Ranking 4 shapes of H₆⁵⁺

Shape I: Sites 1–6 are fixed at (0,2,1), (1,1,0), (2,0,1), (2,2,1), (3,1,0) and (4,2,1), in units of 0.9/√3.
Shape II: Sites 1–6 are fixed at (0,1,0), (0,3,0), (1,0,1), (1,2,1), (2,1,0) and (3,2,1), in units of 0.9/√3.
Shape III: Sites 1–6 are fixed at (0,1,1), (1,0,0), (1,0,2), (2,1,1), (3,2,0) and (3,2,2), in units of 0.9/√3.
Shape IV: Sites 1–6 are fixed at (0,1,1), (1,0,0), (2,1,1), (3,2,0), (4,3,1) and (5,2,0), in units of 0.9/√3.
Each site holds a proton. An electron in ℝ³ has H = −½Δ − Σ Zᵢ/rᵢ in atomic units, Zᵢ being the 6 charges and rᵢ its distances to them. How do I, II, III and IV rank by the ground energy E, and by E + U with the nuclear repulsion U?

Bounds are rounded outwards (lower ones down, upper ones up). Differences and the percentage come from the printed bounds.

First, each one's point group, its repulsion, and the upper bound from an atomic orbital exp(−Zᵢrᵢ) on the best site:
I (Cs): U = 6/0.9 + 4/√1.08 + 2/√2.16 + 2/√2.97 + 1/√4.32 is in [13.5181, 13.5182]. Site 4 feels the potential 2/0.9 + 3/1.04 ≈ 5.11, and gives E ≤ −4.17.
II (C₁): U = 6/0.9 + 4/√1.08 + 2/√2.16 + 3/√2.97 is in [13.6172, 13.6173]. Site 4 feels the potential 3/0.9 + 2/1.04 ≈ 5.26, and gives E ≤ −4.21.
III (Cs): U = 6/0.9 + 3/√1.08 + 2/√2.16 + 2/√2.97 + 2/1.8 is in [13.1858, 13.1859]. Site 4 feels the potential 4/0.9 + 1/1.04 ≈ 5.41, and gives E ≤ −4.26.
IV (Ci): U = 5/0.9 + 2/√1.08 + 2/√2.16 + 2/√2.97 + 1/√5.13 + 2/√5.4 + 1/2.7 is in [11.6739, 11.6740]. Site 3 feels the potential 2/0.9 + 1/1.04 + 1/1.47 + 1/1.72 ≈ 4.45, and gives E ≤ −3.86.

By Lieb's monotonicity theorem, E can't fall if none of the 15 distances shrinks. No matching of equal nuclei does that for any two of I, II, III and IV.

Write E = −k²/2. Relative to −½Δ + k²/2, each k/rᵢ has the eigenvalue 1/n on the nth shell of Sturmians (hydrogen orbitals with exponent k) about its site. Raising these to 1/(N+1) past shell N can only strengthen the attraction, and dropping them only weaken it, so finite matrices enclose E (Birman–Schwinger). The table has these enclosures, and how many of the 6 pairs they order.
N | I | II | III | IV | by E | by E+U | time
2 | [−5.72, −4.44] | [−5.74, −4.49] | [−5.61, −4.28] | [−5.18, −3.59] | 0 | 0 | 60 ms
4 | [−5.532, −5.454] | [−5.573, −5.508] | [−5.408, −5.327] | [−4.81, −4.63] | 5 | 5 | 0.1 s
6 | [−5.520, −5.502] | [−5.561, −5.545] | [−5.395, −5.377] | [−4.779, −4.745] | 6 | 6 | 0.3 s
8 | [−5.5159, −5.5076] | [−5.5578, −5.5499] | [−5.3915, −5.3834] | [−4.774, −4.761] | 6 | 6 | 1.5 s

With the best bounds above, the differences in E are I − II in [0.034, 0.051], III − I in [0.116, 0.133] and IV − III in [0.609, 0.631]. So II < I < III < IV. The widest enclosure is 1.7% of the least difference between II and IV, 0.7759. The single orbitals wrongly put III below I and III below II. The differences in E + U are III − IV in [0.881, 0.903], I − III in [0.199, 0.217] and II − I in [0.048, 0.066]. So IV < III < I < II.